Is there a gap in a chain of 3 species with biased exchange?

Each site of an infinite chain has the states |0⟩, |1⟩, |2⟩, and H = Σhᵢ, where hᵢ acts on 2 consecutive sites as P₁ + P₂ + P₃, with orthogonal projectors on
P₁: 2|01⟩ − 3|10⟩
P₂: |02⟩ − 4|20⟩
P₃: |22⟩
Bound Δ, the infimum of the positive spectrum over all finite defects and domain walls between zero-energy states.

All bounds are rounded outwards (lower ones down, upper ones up). The percentage after “at least” comes from the printed bounds, and is rounded down.

The moves conserve the counts N(1) and N(2). Up to period 3, the repeating patterns on which no term acts are 0, 1, 12 and 112.

Upper bounds. H maps a finite defect in such patterns only to other shapes and positions of it, and any positive level among these is at least Δ (z is the Bloch phase per step, tried at ±1). A search of hundreds of defects for low levels gave these examples:
- …000 2 000… only hops, in steps of 1. On it 17H = 17 − 4z − 4z⁻¹. At z = 1 this is 9/17.
- …1212 0 1212… and …2121 0 2121… form a closed class, which travels in steps of 2. On it 221H = [[276,−52−102z⁻¹], [−52−102z,166]]. At z = 1 the lowest level is (221 − 11√221)/221 ≤ 0.2601.
- …000 1 000… only hops, in steps of 1. On it 13H = 13 − 6z − 6z⁻¹. At z = 1 this is 1/13.

On 3 sites, h₁+h₂ splits the strings on which it acts into connected classes:
001 010 100 (and 1 more with this spectrum): [[4,−6,0], [−6,13,−6], [0,−6,9]]/13, eigenvalues 0, 7/13, 19/13
002 020 200: [[1,−4,0], [−4,17,−4], [0,−4,16]]/17, eigenvalues 0, 13/17, 21/17
012 102 120: [[68,−102,0], [−102,166,−52], [0,−52,208]]/221, characteristic polynomial x(221x² − 442x + 212), eigenvalues 0, 0.798, 1.20
021 201 210: [[13,−52,0], [−52,276,−102], [0,−102,153]]/221, characteristic polynomial x(221x² − 442x + 157), eigenvalues 0, 0.462, 1.54
022 202 220: [[18,−4,0], [−4,17,−4], [0,−4,33]]/17, eigenvalues 13/17, 21/17, 2
122 (and 1 more with this spectrum): 1
222: 2

Lower bounds. Let εₘ be the least nonzero level of m consecutive terms with open ends. Terms more than 1 apart commute, so their products are ≥ 0, and ‖h‖ ≤ 1. Squaring the block and adding its translates, as Knabe did, then gives Δ ≥ (mεₘ − 1)/(m − 1), which no length below makes positive. Gosset and Mozgunov's weights j(m + 1 − j) on the terms give (ε₇ − 1/12) at m = 7. A semidefinite program also finds a γ for which H² − γH splits into positive m-term pieces and positive distant products, so Δ ≥ γ.
m | largest matrix | εₘ ≥ | in the class of | Gosset–Mozgunov | unknowns in the program | γ | seconds
2 | 3 | 0.4618 | 021 | none | 3 | 0.0769230 | 0.03
3 | 6 | 0.2910 | 0211 | none | – | not run | 0.02
4 | 10 | 0.2155 | 02111 | 0.0184 | – | not run | 0.04
5 | 20 | 0.1749 | 021111 | 0.0350 | – | not run | 0.09
6 | 35 | 0.1502 | 0211111 | 0.0446 | – | not run | 0.1
7 | 70 | 0.1341 | 02111111 | 0.0507 | – | not run | 0.4

A short certificate, checked exactly, is M = {h₁,h₂} + ΣᵢΣ_P aᵢ(P) Pᵢ ≥ 0, where h = ΣP:
projector | a₁, a₂ | 1 − Σa
P₁ | 6/13, 6/13 | 1/13
P₂ | 2/3, 10/39 | 1/13
P₃ | 1/2, 11/26 | 1/13
The anticommutators have total weight 1 at distance 1, as in H², and farther terms commute and have products ≥ 0. So the translates of M add up to at most H² − (1/13)H, and Δ ≥ 1/13. On each class of connected states on which a term acts, M is
001 010 100 (and 1 more with this spectrum): [[24,−60,36], [−60,150,−90], [36,−90,54]]/169, eigenvalues 0 (×2), 228/169
002 020 200: [[170,−836,624], [−836,4410,−4264], [624,−4264,7072]]/11271, eigenvalues 0, 0.119, 0.914
012 102 120: [[1224,−2070,936], [−2070,3586,−1924], [936,−1924,2080]]/8619, eigenvalues 0, 0.108, 0.692
021 201 210: [[338,−1976,936], [−1976,11624,−5580], [936,−5580,2754]]/8619, eigenvalues 0, 0.00756, 1.70
022 202 220: eigenvalues 0.215, 0.973, 2.77
122: 11/26
221: 1/2
222: 38/13

The certificate meets the last defect's level, so Δ = 1/13 exactly. The level ε₇ exceeds Δ by at least 74%.